Two coupled potential curves

(a) A particle on the line with two internal states has H = −d²/dx² + [[V₁, C], [C, V₂]] (ħ²/2m = 1), with V₁ = x² + 4x, V₂ = 9x² − x + 4 and C = 5. Enclose its lowest energy E₀.
(b) As in (a), with V₂ = 9x² − 4x + 4.

Bounds are rounded outwards (lower ones down, upper ones up). Gaps and percentages come from the rounded numbers as printed.

(a) Each channel obeys −d²/dx² ≥ W′ − W² with a W of its own. So with Uᵢ = Vᵢ + Wᵢ′ − Wᵢ², H ≥ E if U₁ > E and (U₁ − E)(U₂ − E) ≥ C² everywhere.

The uncoupled oscillators' W₁ = x + 2 and W₂ = 3x − 1/6 give the constants −3 and 251/36, so E₀ ≥ 143/72 − √((359/72)² + 25) > −5.076.

Take W₁ = W₂ = 3x/4 + 9/8, and E = −4. Then
  U₁ − E = 7x²/16 + 37x/16 + 223/64 = (7/16)(x + 37/14)² + 3/7
  U₂ − E = 135x²/16 − 43x/16 + 479/64
  (U₁ − E)(U₂ − E) − C² = 945x⁴/256 + 2347x³/128 + 13547x²/512 + 4067x/512 + 4417/4096 = (x + 1/6)²[(945/256)(x + 4379/1890)² + 17797/30240] + (1/4)(x + 4/3)² + 29/432
so E₀ ≥ −4.

Take W₁ = 3x/4 + 5/4 and W₂ = 5x/4 + 1/2, and E = −47/12. Then
  U₁ − E = 7x²/16 + 17x/8 + 149/48 = (7/16)(x + 17/7)² + 11/21
  U₂ − E = 119x²/16 − 9x/4 + 107/12
  (U₁ − E)(U₂ − E) − C² = 833x⁴/256 + 1897x³/128 + 5685x²/256 + 2297x/192 + 1543/576 = (833/256)(x² + 271x/119 + 2/3)² + (125/142)(x + 71/60)² + 13091x²/115872
so E₀ ≥ −47/12 > −3.917.

Upper bound. Put exp(−a(x − bᵢ)²/2) in channel i, with overlap exp(−a(b₁ − b₂)²/4). For a = 1, b₁ = −8/5 and b₂ = −4/5, the channels' energies are 1/2 + 1/2 − 96/25 = −71/25 and 1/2 + 9/2 + 264/25 = 389/25, and their coupling is 5e^(−4/25). So E₀ ≤ 159/25 − √((46/5)² + 25e^(−8/25)) < −3.778.

So −3.917 ≤ E₀ ≤ −3.778, a gap of 17% of the height above the lower adiabatic curve's minimum (0.800). Numerically (uncertified) E₀ ≈ −3.7987. On the same scale the lower bounds −5.076, −4.000 and −3.917 miss it by 160%, 25% and 15%, and the upper by 2.6%.

(b) The uncoupled oscillators' W₁ = x + 2 and W₂ = 3x − 2/3 give the constants −3 and 59/9, so E₀ ≥ 16/9 − √((43/9)² + 25) = 16/9 − √3874/9 > −5.138.

Take W₁ = 3x/4 + 5/4 and W₂ = 5x/4 + 1/2, and E = −23/6. Then
  U₁ − E = 7x²/16 + 17x/8 + 145/48 = (7/16)(x + 17/7)² + 37/84
  U₂ − E = 119x²/16 − 21x/4 + 53/6
  (U₁ − E)(U₂ − E) − C² = 833x⁴/256 + 1729x³/128 + 3885x²/256 + 559x/192 + 485/288 = (x + 2)²[(833/256)(x + 9/119)² + 171/1088] + (1/64)(x + 23/3)² + 1/16
so E₀ ≥ −23/6 > −3.834.

For a = 5/6, b₁ = −5/3 and b₂ = −2/3, the channels' energies are 5/12 + 3/5 − 35/9 = −517/180 and 5/12 + 27/5 + 32/3 = 989/60, and their coupling is 5e^(−5/24). So E₀ ≤ 245/36 − √((871/90)² + 25e^(−5/12)) < −3.689.

So −3.834 ≤ E₀ ≤ −3.689, a gap of 18% of the height above the lower adiabatic curve's minimum (0.817). Numerically (uncertified) E₀ ≈ −3.7008. On the same scale the lower bounds −5.138 and −3.834 miss it by 176% and 16%, and the upper by 1.4%.